Hydrogen in a hard sphere with a cubic field and an electric field

In atomic units and without spin, H = ½p² − 1/r − 0.006(x⁴ + y⁴ + z⁴ − 3x²y² − 3y²z² − 3z²x²) + 0.1z in the continuum ball r < 4, with ψ = 0 at its wall. Enclose E, the lowest level with L_z ≡ 1 mod 4. Levels are counted within that sector.

Bounds are rounded outwards (lower ones and floors down, upper ones up). Gaps come from the printed numbers.

Split off U = −0.006(x⁴ + y⁴ + z⁴ − 3x²y² − 3y²z² − 3z²x²) + 0.1z, which is at least −1.536 − 0.4 = −1.936 in the ball. The rest separates, and local energies bound its first levels:
level | orbital (m) | at least | with U = −1.936
1 | 2p (1) | 0.1435 | −1.7925
2 | 3d (1) | 0.6213 | −1.3147
3 | 4f (−3) | 1.1430 | −0.7930
4 | 4f (1) | 1.1430 | −0.7930
5 | 3p (1) | 1.2615 | −0.6745
6 | 5g (−3) | 1.7299 | −0.2061
7 | 5g (1) | 1.7299 | −0.2061
8 | 4d (1) | 2.0684 | 0.1324
9 | 6h (−3) | 2.3869 | 0.4509
10 | 6h (1) | 2.3869 | 0.4509
11 | 6h (5) | 2.3869 | 0.4509
12 | 5f (−3) | 2.9223 | 0.9863

Try f = r(4 − r)Y(1, 1), where Y(ℓ, m) are normalized spherical harmonics with Condon–Shortley signs.
  (x⁴ + y⁴ + z⁴ − 3x²y² − 3y²z² − 3z²x²)Y(1, 1) = r⁴[−(√14/21)Y(3, 1) − (√210/63)Y(3, −3) + (5√462/462)Y(5, 5) + (√55/33)Y(5, 1) + (√2310/1386)Y(5, −3)], and ⟨r⁴⟩ = 1792/33.
  zY(1, 1) = r[(√5/5)Y(2, 1)], and ⟨r⟩ = 5/2.
With ⟨½p²⟩ = 21/32 and ⟨1/r⟩ = 7/16, E ≤ 0.65625 − 0.4375 ≤ 0.2188, and the variance is 0.2188. Temple's bound E ≥ ⟨H⟩ − variance/(ρ − ⟨H⟩) needs a floor ρ under level 2 but above ⟨H⟩, and −1.3147 is too low.

To raise it, replace U by sU − 1.936(1 − s), so that every level rises with s. A floor ρ for one level then stays valid at larger s. There, each negative root of (H − ρ)v = μ(H − ρ)²v in a basis gives a floor ρ + 1/μ for one of the levels below (Lehmann). With 308 polynomials, and each s chosen beforehand from their Ritz values:
s | floor used | new floors, from level 1 | seconds, given the matrices
0.25 | 0.9863 for level 12 | −1.3105, −0.8173, −0.3318, −0.3042, −0.1883, 0.2626, 0.3027, 0.6307, 0.9083, 0.9210, 0.9590 | 0.03
0.35 | 0.9083 for level 9 | −1.1188, −0.6193, −0.1498, −0.1093, 0.0069, 0.4495, 0.5054, 0.8295 | 0.03
0.5 | 0.8295 for level 8 | −0.8323, −0.3235, 0.1212, 0.1825, 0.3001, 0.7292, 0.8085 | 0.04
0.7 | 0.7292 for level 6 | −0.4522, 0.0683, 0.4798, 0.5703, 0.6907 | 0.03
0.75 | 0.6907 for level 5 | −0.3575, 0.1657, 0.5690, 0.6671 | 0.03
0.95 | 0.5690 for level 3 | 0.0199, 0.5530 | 0.03
With ρ = 0.5530 as the floor for level 2, the single function f gives about 0.21875 − 0.2188/0.3343, so E ≥ −0.44. Two orthogonal functions, each normalized, do better:
function | row of H | row of H² | coefficient
r(4 − r)Y(1, 1) | 0.2188, 0.3147 | 0.26665, 0.97830 | 5
r(4 − r)(r − 5/2)Y(1, 1) | 0.3147, 1.4813 | 0.97830, 4.57122 | −1
That mixture has ⟨H⟩ ≈ 3.8043/26 ≈ 0.1463, ⟨H²⟩ ≈ 1.45447/26 ≈ 0.05594 and variance 0.0345, so 0.061 ≤ E ≤ 0.147.

Lehmann's lower bound is Temple's for the best mixture. Here it and Ritz's upper bound use polynomials in r, x, y and z that vanish at the wall, and Δ ≈ 0.535 is the distance to level 2.
degree | functions | Lehmann from 0.5530 | Ritz | gap/Δ | seconds, given the matrices
2 | 1 | −0.44 | 0.22 | 1.2 | 0.003
3 | 3 | 0.066 | 0.131 | 0.12 | 0.003
4 | 7 | 0.090 | 0.120 | 0.056 | 0.004
5 | 13 | 0.093 | 0.120 | 0.050 | 0.004
6 | 22 | 0.101 | 0.116 | 0.028 | 0.004
8 | 50 | 0.11349 | 0.11400 | 9.5e-4 | 0.006
10 | 95 | 0.11385 | 0.11397 | 2.2e-4 | 0.009
12 | 161 | 0.1139633 | 0.1139655 | 4.1e-6 | 0.02
15 | 308 | 0.113965336 | 0.113965361 | 4.7e-8 | 0.06
The first floor, −1.3147, is below E itself.

The best function has ⟨x⁴ + y⁴ + z⁴ − 3x²y² − 3y²z² − 3z²x²⟩ ≈ 3.81 (f has 0) and ⟨z⟩ ≈ −0.338 (f has 0), and its largest weights are 0.9613 on Y(1, 1), 0.0301 on Y(2, 1), 0.0050 on Y(3, −3), 0.0012 on Y(5, 5) and 0.0011 on Y(3, 1) (uncertified).

Scaling the applied fields:
factor | steps in s | level 2's floor before | after | lower | upper
0.1 | 1 | 0.4277 | 0.6270 | 0.143201 | 0.143202
0.3 | 2 | 0.0405 | 0.6072 | 0.140669 | 0.140670
0.7 | 5 | −0.7339 | 0.6491 | 0.128640 | 0.128641
1 | 6 | −1.3147 | 0.5530 | 0.113965 | 0.113966
At factor 1.3 no bound was found.